Kerr modes with pair creation on a graph of five sites and five bonds

The a are boson annihilation operators, with no limit on the numbers n = a†a. Enclose the lowest eigenvalue E₀ of
  (a) H = a₁†a₁ − 4a₂†a₂ − 4a₃†a₃ − 4a₄†a₄ + a₁†²a₁² + 3a₂†²a₂² + 2a₃†²a₃² + 3a₄†²a₄² + 3a₅†²a₅² − (3a₁a₂ + 8a₁² + 2a₂a₃ + a₂a₄ + 3a₂² + 2a₃a₄ + 6a₃² + a₄a₅ + 3a₄² + 3a₅² + h.c.)
  (b) H = −8a₁†a₁ − 8a₃†a₃ − 8a₄†a₄ + a₁†²a₁² + a₂†²a₂² + a₃†²a₃² + 2a₄†²a₄² + 2a₅†²a₅² − (3a₁a₂ + 3a₁² + 3a₂a₃ + 3a₂a₄ + 4a₂² + 4a₃a₄ + 3a₃² + 6a₄a₅ + 4a₄² + 4a₅² + h.c.)
  (c) H = 2a₁†a₁ − 2a₂†a₂ + 2a₃†a₃ − 2a₄†a₄ + 2a₅†a₅ + a₁†²a₁² + a₂†²a₂² + a₃†²a₃² + a₄†²a₄² + a₅†²a₅² − (4a₁a₂ + 2a₂a₃ + 6a₂a₄ + 3a₂² + 2a₃a₄ + 3a₃² + 4a₄a₅ + 3a₄² + h.c.)

Bounds are rounded outwards (lower ones down, upper ones up). Percentages come from the rounded numbers as printed.

(a) With |A|² = A†A, put each term that changes the n's into a square:
  (1/4)|3a₁ − 4a₂†|² = 4 + (9/4)a₁†a₁ + 4a₂†a₂ − (3a₁a₂ + h.c.)
  (1/3)|3a₂ − 2a₃†|² = 4/3 + 3a₂†a₂ + (4/3)a₃†a₃ − (2a₂a₃ + h.c.)
  |a₂ − a₄†|² = 1 + a₂†a₂ + a₄†a₄ − (a₂a₄ + h.c.)
  2|a₃ − a₄†|² = 2 + 2a₃†a₃ + 2a₄†a₄ − (2a₃a₄ + h.c.)
  |a₄ − a₅†|² = 1 + a₄†a₄ + a₅†a₅ − (a₄a₅ + h.c.)
  (8/9)|−9 + a₁²|² = 72 + (8/9)a₁†²a₁² − (8a₁² + h.c.)
  |−3 + a₂²|² = 9 + a₂†²a₂² − (3a₂² + h.c.)
  (6/5)|−5 + a₃²|² = 30 + (6/5)a₃†²a₃² − (6a₃² + h.c.)
  (3/10)|−5 + 2a₄²|² = 15/2 + (6/5)a₄†²a₄² − (3a₄² + h.c.)
  (1/4)|−4 + 3a₅²|² = 4 + (9/4)a₅†²a₅² − (3a₅² + h.c.)
Since a†²a² = n(n − 1), what is left is −791/6 and a function of each whole number n:
  (1/9)n₁(n₁ − 1) − (5/4)n₁ ≥ −25/6, at n₁ = 6
  2n₂(n₂ − 1) − 12n₂ ≥ −24, at n₂ = 3
  (4/5)n₃(n₃ − 1) − (22/3)n₃ ≥ −62/3, at n₃ = 5
  (9/5)n₄(n₄ − 1) − 8n₄ ≥ −66/5, at n₄ = 3
  (3/4)n₅(n₅ − 1) − n₅ ≥ −1, at n₅ = 1
The squares are nonnegative, so adding all this gives E₀ ≥ −2923/15 ≥ −194.8667.

For an upper bound, take coherent states with α = (2.8, 1.8, 2.2, 1.6, 1.2), which replace each a and a† by its α. Then ⟨H⟩ = 7.84 − 4·3.24 − 4·4.84 − 4·2.56 + 61.4656 + 3·10.4976 + 2·23.4256 + 3·6.5536 + 3·2.0736 − 6·5.04 − 16·7.84 − 4·3.96 − 2·2.88 − 6·3.24 − 4·3.52 − 12·4.84 − 2·1.92 − 6·2.56 − 6·1.44 = −165.7488.

Hence −194.8667 ≤ E₀ ≤ −165.7488, a gap of 18% of the trial energy's depth below the vacuum (at 0).

(b) Take
  3|a₁ − a₂†|² = 3 + 3a₁†a₁ + 3a₂†a₂ − (3a₁a₂ + h.c.)
  3|a₂ − a₃†|² = 3 + 3a₂†a₂ + 3a₃†a₃ − (3a₂a₃ + h.c.)
  3|a₂ − a₄†|² = 3 + 3a₂†a₂ + 3a₄†a₄ − (3a₂a₄ + h.c.)
  4|a₃ − a₄†|² = 4 + 4a₃†a₃ + 4a₄†a₄ − (4a₃a₄ + h.c.)
  (1/2)|3a₄ − 4a₅†|² = 8 + (9/2)a₄†a₄ + 8a₅†a₅ − (6a₄a₅ + h.c.)
  (3/8)|−8 + a₁²|² = 24 + (3/8)a₁†²a₁² − (3a₁² + h.c.)
  (1/2)|−8 + a₂²|² = 32 + (1/2)a₂†²a₂² − (4a₂² + h.c.)
  (3/10)|−10 + a₃²|² = 30 + (3/10)a₃†²a₃² − (3a₃² + h.c.)
  (4/7)|−7 + a₄²|² = 28 + (4/7)a₄†²a₄² − (4a₄² + h.c.)
  |−4 + a₅²|² = 16 + a₅†²a₅² − (4a₅² + h.c.)
What is left is −151 and
  (5/8)n₁(n₁ − 1) − 11n₁ ≥ −54, at n₁ = 9
  (1/2)n₂(n₂ − 1) − 9n₂ ≥ −45, at n₂ = 9
  (7/10)n₃(n₃ − 1) − 15n₃ ≥ −88, at n₃ = 11
  (10/7)n₄(n₄ − 1) − (39/2)n₄ ≥ −153/2, at n₄ = 7
  n₅(n₅ − 1) − 8n₅ ≥ −20, at n₅ = 4
So E₀ ≥ −869/2 = −434.5.

For an upper bound, take coherent states with α = (3, 3, 3, 2.5, 2). Then ⟨H⟩ = −8·9 − 8·9 − 8·6.25 + 81 + 81 + 81 + 2·39.0625 + 2·16 − 6·9 − 6·9 − 6·9 − 6·7.5 − 8·9 − 8·7.5 − 6·9 − 12·5 − 8·6.25 − 8·4 = −375.875.

Hence −434.5 ≤ E₀ ≤ −375.875, a gap of 16% of the trial energy's depth below the vacuum (at 0).

(c) Take
  2|2a₁ − a₂†|² = 2 + 8a₁†a₁ + 2a₂†a₂ − (4a₁a₂ + h.c.)
  (1/6)|3a₂ − 4a₃†|² = 8/3 + (3/2)a₂†a₂ + (8/3)a₃†a₃ − (2a₂a₃ + h.c.)
  6|a₂ − a₄†|² = 6 + 6a₂†a₂ + 6a₄†a₄ − (6a₂a₄ + h.c.)
  (1/3)|3a₃ − 2a₄†|² = 4/3 + 3a₃†a₃ + (4/3)a₄†a₄ − (2a₃a₄ + h.c.)
  (2/3)|2a₄ − 3a₅†|² = 6 + (8/3)a₄†a₄ + 6a₅†a₅ − (4a₄a₅ + h.c.)
  (1/3)|−9 + a₂²|² = 27 + (1/3)a₂†²a₂² − (3a₂² + h.c.)
  (3/5)|−5 + a₃²|² = 15 + (3/5)a₃†²a₃² − (3a₃² + h.c.)
  (1/3)|−9 + a₄²|² = 27 + (1/3)a₄†²a₄² − (3a₄² + h.c.)
What is left is −87 and
  n₁(n₁ − 1) − 6n₁ ≥ −12, at n₁ = 3
  (2/3)n₂(n₂ − 1) − (23/2)n₂ ≥ −111/2, at n₂ = 9
  (2/5)n₃(n₃ − 1) − (11/3)n₃ ≥ −31/3, at n₃ = 5
  (2/3)n₄(n₄ − 1) − 12n₄ ≥ −60, at n₄ = 9
  n₅(n₅ − 1) − 4n₅ ≥ −6, at n₅ = 2
So E₀ ≥ −1385/6 ≥ −230.8334.

For an upper bound, take coherent states with α = (1.5, 3, 2, 3, 1.5). Then ⟨H⟩ = 2·2.25 − 2·9 + 2·4 − 2·9 + 2·2.25 + 5.0625 + 81 + 16 + 81 + 5.0625 − 8·4.5 − 4·6 − 12·9 − 6·9 − 4·6 − 6·4 − 8·4.5 − 6·9 = −190.875.

Hence −230.8334 ≤ E₀ ≤ −190.875, a gap of 21% of the trial energy's depth below the vacuum (at 0).